The best order of 7 unequal inverse-square repellers on a ring

7 classical particles move on a circle of radius 1: 4 of kind A (charge q = 2), 1 of kind B (charge q = 3) and 2 of kind C (charge q = 9). A pair at chord distance r adds qq′/r². Find the order in the ground state, and enclose its energy E₀.

Bounds, including the cost of other orders, are rounded outwards (lower ones down, upper ones up), and the closest rival's energy down and its slack up. Percentages come from the printed bounds.

Clusters first. Each pair is best off diametrically opposite, which gives AA 6 × 1, AB 4 × 1.5, AC 8 × 4.5, BC 2 × 6.75, CC 1 × 20.25. So E₀ ≥ 81.75. The sum of a triple's three such pair energies has the minimum (certified as below) AAA 4.000 (×4), AAB 5.303 (×6), AAC 12.541 (×12), ABC 16.113 (×8), ACC 36.000 (×4), BCC 43.013 (×1). Each pair lies in 5 triples, and dividing the total by 5 gives E₀ ≥ 102.84. The 35 clusters of 4, divided by 10, give 123.24. The 21 clusters of 5, divided by 10, give 144.18.

In a fixed cyclic order a pair's angle θ stays between 0 and 2π, and with r = 2 sin(θ/2) its energy has a second derivative of at least (1/8)qq′. Under shifts δ with Σqδ = 0, the pairs' Taylor terms ½ × (1/8)qq′(δ − δ′)² add up to (29/16)Σqδ², as Σq = 29. So trial angles with net torques G (per radian) bound their whole order by E ≥ E_trial − Σ (4/29)G²/q. Take AACABAC at 0, 38.5, 97.8, 156.9, 199.3, 241.6, 300.7 degrees. For each later particle, a row gives the distance, the pair energy and the torque on that particle, each calculated from the angles.
A₁ | 0.659, 9.2, 26.345 | 1.507, 7.9245, 6.913 | 1.96, 1.0418, 0.213 | 1.972, 1.5434, −0.262 | 1.718, 1.3554, −0.808 | 0.989, 18.3877, −32.303
A₂ | 0.989, 18.3877, 32.303 | 1.718, 1.3554, 0.808 | 1.972, 1.5429, 0.261 | 1.96, 1.0418, −0.213 | 1.507, 7.9245, −6.913
C₃ | 0.986, 18.5011, 32.634 | 1.549, 11.2559, 9.196 | 1.901, 4.9807, 1.628 | 1.96, 21.0807, −4.27
A₄ | 0.723, 11.4703, 29.572 | 1.347, 2.2035, 2.417 | 1.901, 4.9807, 1.628
B₅ | 0.722, 11.5221, 29.783 | 1.548, 11.272, 9.226
A₆ | 0.986, 18.5011, 32.634
particle | G | slack
A₁ | −0.098 | 0.000662
A₂ | 0.099 | 0.000676
C₃ | 0.028 | 1.20×10⁻⁵
A₄ | 0.038 | 9.96×10⁻⁵
B₅ | −0.242 | 0.00269
A₆ | 0.173 | 0.00206
C₇ | 0.002 | 6.13×10⁻⁸
The rows' pair energies sum to 39.4528 + 30.2523 + 55.8184 + 18.6545 + 22.7941 + 18.5011. The minimum for AACABAC is therefore in [185.4670, 185.4733].

trial for AACABAC | lower | upper | gap/E₀
equal spacing | −110 | 195 | 164%
equilibrium rounded to 5° | 163 | 187 | 13%
equilibrium rounded to 1° | 184.75 | 185.50 | 0.40%
equilibrium rounded to 0.1° | 185.4670 | 185.4733 | 0.0034%
Measured from the final upper bound, the cluster bounds leave 56%, 45%, 34% and 22%.

The closest rival, AABCAAC, taken at 0, 37.5, 79.4, 144.4, 203.6, 242.1, 301.4, has the torques −0.012, 0.114, 0.095, −0.23, 0.133, 0.163, −0.262, so it can't go below its energy less its slack, 185.980 − 0.007 = 185.973. Certifying all 9 orders (up to rotation and reflection) at their equilibria, in interval arithmetic, took under 0.01 s.
rank | order | spacings, each to the nearest degree | E, at least
1 | AACABAC | 39, 59, 59, 42, 42, 59, 59 | 185.4730
2 | AABCAAC | 38, 42, 65, 59, 39, 59, 59 | 185.980
3 | AAACABC | 37, 37, 59, 59, 43, 65, 59 | 186.046
4 | AABACAC | 37, 41, 42, 59, 61, 61, 59 | 186.323
5 | AAABCAC | 37, 36, 41, 65, 61, 61, 58 | 186.97
6 | AAAACBC | 37, 36, 37, 58, 67, 67, 58 | 187.38
7 | AABAACC | 37, 41, 41, 37, 58, 88, 58 | 189.31
8 | AAABACC | 37, 36, 41, 42, 59, 88, 58 | 189.46
9 | AAAABCC | 37, 36, 36, 41, 64, 88, 58 | 190.19
The first equilibrium's energy is at most 185.4731. So 185.4730 ≤ E₀ ≤ 185.4731, and the ground state is AACABAC. Any inequivalent order costs at least 0.50 more, about 0.27% of E₀.